A lower bound worked in full for nitroketene (C₂HNO₃), (4e, 4o)

The model geometry is planar Cs, with these bond lengths in Å: C1–O1 1.15; C1–C2 1.31; C2–N 1.43; N–O2 1.21; N–O3 1.21; C2–H 1.08. Angles: O1–C1–C2 180°, C1–C2–N 124°, O2–N–C2 116°, O3–N–C2 118°, H–C2–N 115°. Dihedral: C1–C2–N–O2 180°. H is the Coulomb Hamiltonian of 4 electrons in the 4 natural orbitals of a ¹A′ CASSCF/def2-SVP solution, with 20 inner orbitals (17 a′, 3 a″) kept full.

Orbitals (Cs labels; main atomic weights):
1 (a′): σ(N–O3); O3 2p 55%, N 2p 30%
2 (a″): mixed π; O3 2p 69%, N 2p 18%
3 (a″): π*(N–O); N 2p 43%, O3 2p 29%
4 (a′): σ*(N–O3); O3 2p 34%, N 2p 27%, N 2s 19%

With E_pq = Σ_σ a†_pσ a_qσ, and leaving out the constant energy of the nuclei and inner orbitals, H = Σ h_pq E_pq + ½ Σ (pq|rs)(E_pq E_rs − δ_qr E_ps). The integrals below, rounded to whole millihartrees (mEh), define this finite model, whose lower bounds say nothing about the continuum. Those not related to them by permutation symmetry are zero.
h₁₁ = −2911, h₂₂ = −2289, h₃₃ = −1811, h₄₄ = −1813, h₁₄ = −193, h₂₃ = −331
(11|11) = 787, (22|22) = 586, (33|33) = 565, (44|44) = 865, (11|22) = 595, (11|33) = 577, (11|44) = 798, (22|33) = 544, (22|44) = 628, (33|44) = 625
(12|12) = 37, (13|13) = 22, (14|14) = 216, (23|23) = 183, (24|24) = 31, (34|34) = 44
(11|14) = 34, (11|23) = 86, (12|13) = −4, (12|24) = 8, (12|34) = 35, (13|24) = 20, (13|34) = −9, (14|22) = 86, (14|23) = 153, (14|33) = 20, (14|44) = 54, (22|23) = 139, (23|33) = 64, (23|44) = 105, (24|34) = 5

Enclose its lowest singlet energy E by a trial state and a certificate short enough to check.

Energy bounds are rounded outwards (lower ones down, upper ones up), and floors on eigenvalues and the certificate's constant are rounded down. Gaps come from the printed energies.

The determinant Φ with occupations |2200⟩ has E₀ = 2h₁₁ + 2h₂₂ + (11|11) + (22|22) + 4(11|22) − 2(12|12) = −6721. These orthogonal functions have its spin:
E₃₂E₄₁Φ, with squared norm 4 and coupling to Φ −2(13|24) + 4(14|23) = 572
E₃₂²Φ/2, with coupling to Φ (23|23) = 183, lies −2h₂₂ + 2h₃₃ − (22|22) + (33|33) − 4(11|22) + 4(11|33) + 2(12|12) − 2(13|13) = 893 above it
E₄₁²Φ/2, with coupling to Φ (14|14) = 216
E₃₁²E₄₂²Φ/4, with coupling to Φ 0
On Φ and these, H − E₀ has the lower triangle [0; 572, 7984; 183, 542, 893; 216, 542, 0, 2418; 0, 572, 216, 183, 3315]. The coefficients 1, −0.05, −0.16, −0.08, 0.02 give E ≤ −6721 − 80.802/1.0424 ≤ −6798.51. Full CI, which is numerically exact, gives E ≤ −6801.483, so the correlation energy E₀ − E is 80.483 mEh.

On 4 electrons, H is a sum over pairs of K = (h + h′)/3 + v, where h and h′ act on the pair's two electrons and v is their repulsion. A singlet has on average 3 singlet and 3 triplet pairs. Each costs at least K's lowest eigenvalue for its spin (the D condition). The normalized pair 11 has 2×(−2911)/3 + 787 = −1153.7, and 12 has (−2911 − 2289)/3 + 595 ± 37. Here are K's blocks, as rounded lower triangles, each with a floor on its eigenvalues that was proved by exact elimination.
Singlet 11, 14, 22, 23, 33, 44: [−1153.7; −42.9, −560.7; 37.0, 11.3, −940.0; −5.7, 55.0, 40.5, −639.7; 22.0, −12.7, 183.0, −65.5, −642.3; 216.0, −14.6, 31.0, 7.1, 44.0, −343.7] ≥ −1213.5
Singlet 12, 13, 24, 34: [−1101.3; −28.3, −975.0; 29.7, 188.0, −708.3; 173.0, −53.3, −0.3, −539.0] ≥ −1158.4
Triplet 12, 13, 24, 34: [−1175.3; −20.3, −1019.0; −13.7, −118.0, −770.3; −133.0, 35.3, −10.3, −627.0] ≥ −1208.2
Triplet 14, 23: [−992.7; 15.0, −1005.7] ≥ −1015.6
So E ≥ −3×1213.5 − 3×1208.2 = −7265.1, a gap of 576% of the correlation energy.

Holes give the Q condition. The full shell has the Fock elements F₁₁ = −2911 + 787 + 2×595 − 37 + 2×577 − 22 + 2×798 − 216 = 1541, F₂₂ = −2289 + 586 + 2×595 − 37 + 2×544 − 183 + 2×628 − 31 = 1580, F₃₃ = −1811 + 565 + 2×577 − 22 + 2×544 − 183 + 2×625 − 44 = 1997, F₄₄ = −1813 + 865 + 2×798 − 216 + 2×628 − 31 + 2×625 − 44 = 2863, F₁₄ = 108 and F₂₃ = 253, and the energy tr(h + F) = −843. Its 4 holes have −F for h and the same repulsion, and form 3 singlet and 3 triplet pairs.
Singlet 11, 14, 22, 23, 33, 44: [−240.3; −2.8, −454.0; 37.0, 11.3, −467.3; −5.7, 55.0, 77.3, −465.3; 22.0, −12.7, 183.0, −28.8, −766.3; 216.0, 25.5, 31.0, 7.1, 44.0, −1043.7] ≥ −1103.5
Singlet 12, 13, 24, 34: [−408.3; −2.3, −580.3; 58.0, 188.0, −822.0; 173.0, −25.0, 25.7, −951.0] ≥ −1006.5
Triplet 12, 13, 24, 34: [−482.3; 5.7, −624.3; −42.0, −118.0, −884.0; −133.0, 7.0, 15.7, −1039.0] ≥ −1069.8
Triplet 14, 23: [−886.0; 15.0, −831.3] ≥ −889.9
So E ≥ −843 − 3×1103.5 − 3×1069.8 = −7362.9, a gap of 698%.

Subtracting squares first does better. Let γ_pq = ⟨E_pq⟩ and Γ_pq,rs = Σ_στ ⟨a†_pσ a†_qτ a_sτ a_rσ⟩ = Γ_qp,sr = Γ_rs,pq in a real state, so that ⟨H⟩ = Σ h_pq γ_pq + ½ Σ (pr|qs) Γ_pq,rs. ‖B‖² is ⟨B†B⟩ summed over any spin components, P†_pq = a†_p↑a†_q↓ + a†_q↑a†_p↓ (one term if p = q), and T†_pq creates a normalized triplet pair.
s₁ = ‖T†₁₄‖² = 3 − 1.5γ₁₁ − 1.5γ₄₄ + 0.5Γ₁₄,₁₄ − 0.5Γ₁₄,₄₁
s₂ = ‖E₂₃ + 0.76E₁₄ + 0.26E₃₂ + 0.18E₄₁‖² = 0.0324γ₁₁ + 0.0676γ₂₂ + γ₃₃ + 0.5776γ₄₄ + 0.61Γ₁₄,₄₁ + 1.0676Γ₂₃,₃₂ + 0.2736Γ₁₁,₄₄ + 0.7552Γ₁₂,₄₃ + 1.6136Γ₁₃,₄₂ + 0.52Γ₂₂,₃₃
s₃ = ‖P†₂₂ + 0.46P†₂₃ + 0.14P†₃₃‖² = 1.4428 − 1.2116γ₂₂ − 0.2312γ₃₃ − 1.0488γ₂₃ + 0.5Γ₂₂,₂₂ + 0.2116Γ₂₃,₂₃ + 0.2116Γ₂₃,₃₂ + 0.0098Γ₃₃,₃₃ + 0.92Γ₂₂,₂₃ + 0.14Γ₂₂,₃₃ + 0.1288Γ₂₃,₃₃
s₄ = ‖E₁₂ + 0.64E₄₃ + 0.5E₂₄ + 0.15E₂₁‖² = 0.0225γ₁₁ + γ₂₂ + 0.4096γ₃₃ + 0.25γ₄₄ + 0.15γ₁₄ + 1.0225Γ₁₂,₂₁ + 0.25Γ₂₄,₄₂ + 0.4096Γ₃₄,₄₃ + 0.3Γ₁₁,₂₂ + 0.15Γ₁₂,₂₄ + 1.28Γ₁₃,₂₄ + Γ₁₄,₂₂ + 0.192Γ₁₄,₂₃ + 0.64Γ₂₃,₄₄
s₅ = ‖P†₁₁ + 0.1P†₄₄ − 0.09P†₁₄‖² = 1.0262 − 1.0081γ₁₁ − 0.0181γ₄₄ + 0.198γ₁₄ + 0.5Γ₁₁,₁₁ + 0.0081Γ₁₄,₁₄ + 0.0081Γ₁₄,₄₁ + 0.005Γ₄₄,₄₄ − 0.18Γ₁₁,₁₄ + 0.1Γ₁₁,₄₄ − 0.018Γ₁₄,₄₄
s₆ = ‖E₁₄ + 0.12E₃₂ + 0.09E₄₁ − 0.08E₃₃‖² = 0.0081γ₁₁ + 0.0144γ₂₂ + 0.0064γ₃₃ + γ₄₄ − 0.0192γ₂₃ + 1.0081Γ₁₄,₄₁ + 0.0144Γ₂₃,₃₂ + 0.0064Γ₃₃,₃₃ + 0.18Γ₁₁,₄₄ + 0.24Γ₁₂,₄₃ + 0.0216Γ₁₃,₄₂ − 0.1744Γ₁₃,₄₃ − 0.0192Γ₂₃,₃₃
s₇ = ‖E₂₄ − 0.36E₁₂ − 0.2E₄₃ − 0.1E₂₁‖² = 0.01γ₁₁ + 0.1296γ₂₂ + 0.04γ₃₃ + γ₄₄ − 0.2γ₁₄ + 0.1396Γ₁₂,₂₁ + Γ₂₄,₄₂ + 0.04Γ₃₄,₄₃ + 0.072Γ₁₁,₂₂ − 0.2Γ₁₂,₂₄ + 0.144Γ₁₃,₂₄ − 0.72Γ₁₄,₂₂ + 0.04Γ₁₄,₂₃ − 0.4Γ₂₃,₄₄
s₈ = ‖P†₁₃ − 0.15P†₂₄ − 0.05P†₁₂ − 0.02P†₃₄‖² = 2.0508 − 1.0025γ₁₁ − 0.025γ₂₂ − 1.0004γ₃₃ − 0.0229γ₄₄ + 0.025γ₁₄ + 0.094γ₂₃ + 0.0025Γ₁₂,₁₂ + 0.0025Γ₁₂,₂₁ + Γ₁₃,₁₃ + Γ₁₃,₃₁ + 0.0225Γ₂₄,₂₄ + 0.0225Γ₂₄,₄₂ + 0.0004Γ₃₄,₃₄ + 0.0004Γ₃₄,₄₃ − 0.1Γ₁₂,₁₃ + 0.015Γ₁₂,₂₄ − 0.1Γ₁₂,₃₁ + 0.002Γ₁₂,₃₄ + 0.015Γ₁₂,₄₂ + 0.002Γ₁₂,₄₃ − 0.3Γ₁₃,₂₄ − 0.04Γ₁₃,₃₄ − 0.3Γ₁₃,₄₂ − 0.04Γ₁₃,₄₃ + 0.006Γ₂₄,₃₄ + 0.006Γ₂₄,₄₃
s₉ = ‖P†₁₂ + 0.16P†₂₄ + 0.1P†₃₄ + 0.08P†₁₃‖² = 2.084 − 1.0064γ₁₁ − 1.0256γ₂₂ − 0.0164γ₃₃ − 0.0356γ₄₄ − 0.336γ₁₄ − 0.192γ₂₃ + Γ₁₂,₁₂ + Γ₁₂,₂₁ + 0.0064Γ₁₃,₁₃ + 0.0064Γ₁₃,₃₁ + 0.0256Γ₂₄,₂₄ + 0.0256Γ₂₄,₄₂ + 0.01Γ₃₄,₃₄ + 0.01Γ₃₄,₄₃ + 0.16Γ₁₂,₁₃ + 0.32Γ₁₂,₂₄ + 0.16Γ₁₂,₃₁ + 0.2Γ₁₂,₃₄ + 0.32Γ₁₂,₄₂ + 0.2Γ₁₂,₄₃ + 0.0256Γ₁₃,₂₄ + 0.016Γ₁₃,₃₄ + 0.0256Γ₁₃,₄₂ + 0.016Γ₁₃,₄₃ + 0.032Γ₂₄,₃₄ + 0.032Γ₂₄,₄₃

In ⟨H⟩ − 164s₁ − 218s₂ − 108.1s₃ − 81s₄ − 402.8s₅ − 411.9s₆ − 90s₇ − 136s₈ − 55s₉, these coefficients change:
constant: −3×164 − 1.4428×108.1 − 1.0262×402.8 − 2.0508×136 − 2.084×55 ≥ −1454.85
γ₁₁: −2911 + 1.5×164 − 0.0324×218 − 0.0225×81 + 1.0081×402.8 − 0.0081×411.9 − 0.01×90 + 1.0025×136 + 1.0064×55 ≈ −2080.37
γ₂₂: −2289 − 0.0676×218 + 1.2116×108.1 − 81 − 0.0144×411.9 − 0.1296×90 + 0.025×136 + 1.0256×55 ≈ −2211.55
γ₃₃: −1811 − 218 + 0.2312×108.1 − 0.4096×81 − 0.0064×411.9 − 0.04×90 + 1.0004×136 + 0.0164×55 ≈ −1906.46
γ₄₄: −1813 + 1.5×164 − 0.5776×218 − 0.25×81 + 0.0181×402.8 − 411.9 − 90 + 0.0229×136 + 0.0356×55 ≈ −2202.7
γ₁₄: −386 − 0.15×81 − 0.198×402.8 + 0.2×90 − 0.025×136 + 0.336×55 ≈ −444.82
γ₂₃: −662 + 1.0488×108.1 + 0.0192×411.9 − 0.094×136 + 0.192×55 ≈ −542.94
Γ₁₁,₁₁: 393.5 − 0.5×402.8 = 192.1
Γ₁₂,₁₂: 595 − 0.0025×136 − 55 = 539.66
Γ₁₂,₂₁: 37 − 1.0225×81 − 0.1396×90 − 0.0025×136 − 55 ≈ −113.73
Γ₁₃,₁₃: 577 − 136 − 0.0064×55 ≈ 440.65
Γ₁₃,₃₁: 22 − 136 − 0.0064×55 ≈ −114.35
Γ₁₄,₁₄: 798 − 0.5×164 − 0.0081×402.8 ≈ 712.74
Γ₁₄,₄₁: 216 + 0.5×164 − 0.61×218 − 0.0081×402.8 − 1.0081×411.9 ≈ −253.48
Γ₂₂,₂₂: 293 − 0.5×108.1 = 238.95
Γ₂₃,₂₃: 544 − 0.2116×108.1 ≈ 521.13
Γ₂₃,₃₂: 183 − 1.0676×218 − 0.2116×108.1 − 0.0144×411.9 ≈ −78.54
Γ₂₄,₂₄: 628 − 0.0225×136 − 0.0256×55 ≈ 623.53
Γ₂₄,₄₂: 31 − 0.25×81 − 90 − 0.0225×136 − 0.0256×55 ≈ −83.72
Γ₃₃,₃₃: 282.5 − 0.0098×108.1 − 0.0064×411.9 ≈ 278.8
Γ₃₄,₃₄: 625 − 0.0004×136 − 0.01×55 ≈ 624.4
Γ₃₄,₄₃: 44 − 0.4096×81 − 0.04×90 − 0.0004×136 − 0.01×55 ≈ 6.62
Γ₄₄,₄₄: 432.5 − 0.005×402.8 ≈ 430.49
Γ₁₁,₁₄: 68 + 0.18×402.8 ≈ 140.5
Γ₁₁,₂₂: 37 − 0.3×81 − 0.072×90 = 6.22
Γ₁₁,₄₄: 216 − 0.2736×218 − 0.1×402.8 − 0.18×411.9 ≈ 41.93
Γ₁₂,₁₃: 172 + 0.1×136 − 0.16×55 = 176.8
Γ₁₂,₂₄: 16 − 0.15×81 + 0.2×90 − 0.015×136 − 0.32×55 = 2.21
Γ₁₂,₃₁: −8 + 0.1×136 − 0.16×55 = −3.2
Γ₁₂,₃₄: 40 − 0.002×136 − 0.2×55 ≈ 28.73
Γ₁₂,₄₂: 172 − 0.015×136 − 0.32×55 = 152.36
Γ₁₂,₄₃: 306 − 0.7552×218 − 0.24×411.9 − 0.002×136 − 0.2×55 ≈ 31.24
Γ₁₃,₂₄: 70 − 1.28×81 − 0.144×90 + 0.3×136 − 0.0256×55 ≈ −7.25
Γ₁₃,₃₄: −18 + 0.04×136 − 0.016×55 = −13.44
Γ₁₃,₄₂: 306 − 1.6136×218 − 0.0216×411.9 + 0.3×136 − 0.0256×55 ≈ −15.27
Γ₁₃,₄₃: 40 + 0.1744×411.9 + 0.04×136 − 0.016×55 ≈ 116.4
Γ₁₄,₂₂: 16 − 81 + 0.72×90 = −0.2
Γ₁₄,₂₃: 70 − 0.192×81 − 0.04×90 ≈ 50.85
Γ₁₄,₄₄: 108 + 0.018×402.8 ≈ 115.25
Γ₂₂,₂₃: 278 − 0.92×108.1 ≈ 178.55
Γ₂₂,₃₃: 183 − 0.52×218 − 0.14×108.1 ≈ 54.51
Γ₂₃,₃₃: 128 − 0.1288×108.1 + 0.0192×411.9 ≈ 121.99
Γ₂₃,₄₄: 10 − 0.64×81 + 0.4×90 = −5.84
Γ₂₄,₃₄: 210 − 0.006×136 − 0.032×55 ≈ 207.42
Γ₂₄,₄₃: 10 − 0.006×136 − 0.032×55 ≈ 7.42
Sharing each, unrounded, among its equal moments gives new integrals, and a new K.
Singlet 11, 14, 22, 23, 33, 44: [−1002.71; −5.49, −968.43; 6.22, −0.14, −996.47; −5.66, 45.42, −1.72, −930.09; 22.00, −12.73, 54.51, −41.72, −713.37; 41.93, −23.35, 31.00, −4.13, 44.00, −607.50] ≥ −1008.46
Singlet 12, 13, 24, 34: [−1004.71; −3.69, −1002.65; 3.15, −11.26, −931.60; 29.98, −22.66, 16.93, −738.71] ≥ −1008.46
Triplet 12, 13, 24, 34: [−777.25; −0.49, −773.94; −0.94, 4.01, −764.17; −1.26, 9.22, 9.51, −751.95] ≥ −777.35
Triplet 14, 23: [−461.47; 5.42, −773.00] ≥ −773.10
So E ≥ −1454.85 − 3×1008.46 − 3×777.35 = −6812.28, a gap of 13%, and with the short trial state −6812.28 ≤ E ≤ −6798.51.

What each square buys, with the weights optimized afresh each time:
square | E ≥ with those up to it | E ≥ with all but it
s₁ | −7100 | −6944.0
s₂ | −6970.1 | −6954.9
s₃ | −6939.1 | −6880.3
s₄ | −6891.5 | −6881.7
s₅ | −6869.4 | −6877.2
s₆ | −6850.0 | −6852.7
s₇ | −6842.9 | −6838.4
s₈ | −6832.2 | −6842.0
s₉ | −6811.9 | −6832.2

A semidefinite program over all squares of aa, a†a† and a†a (DQG) certifies −6803.66 (a gap of 2.7%, in 0.02 s). Adding T1 and T2′, the sums of two squares of cubic operators whose three-electron terms cancel, gives −6801.610 (a gap of 0.16%, in 0.06 s).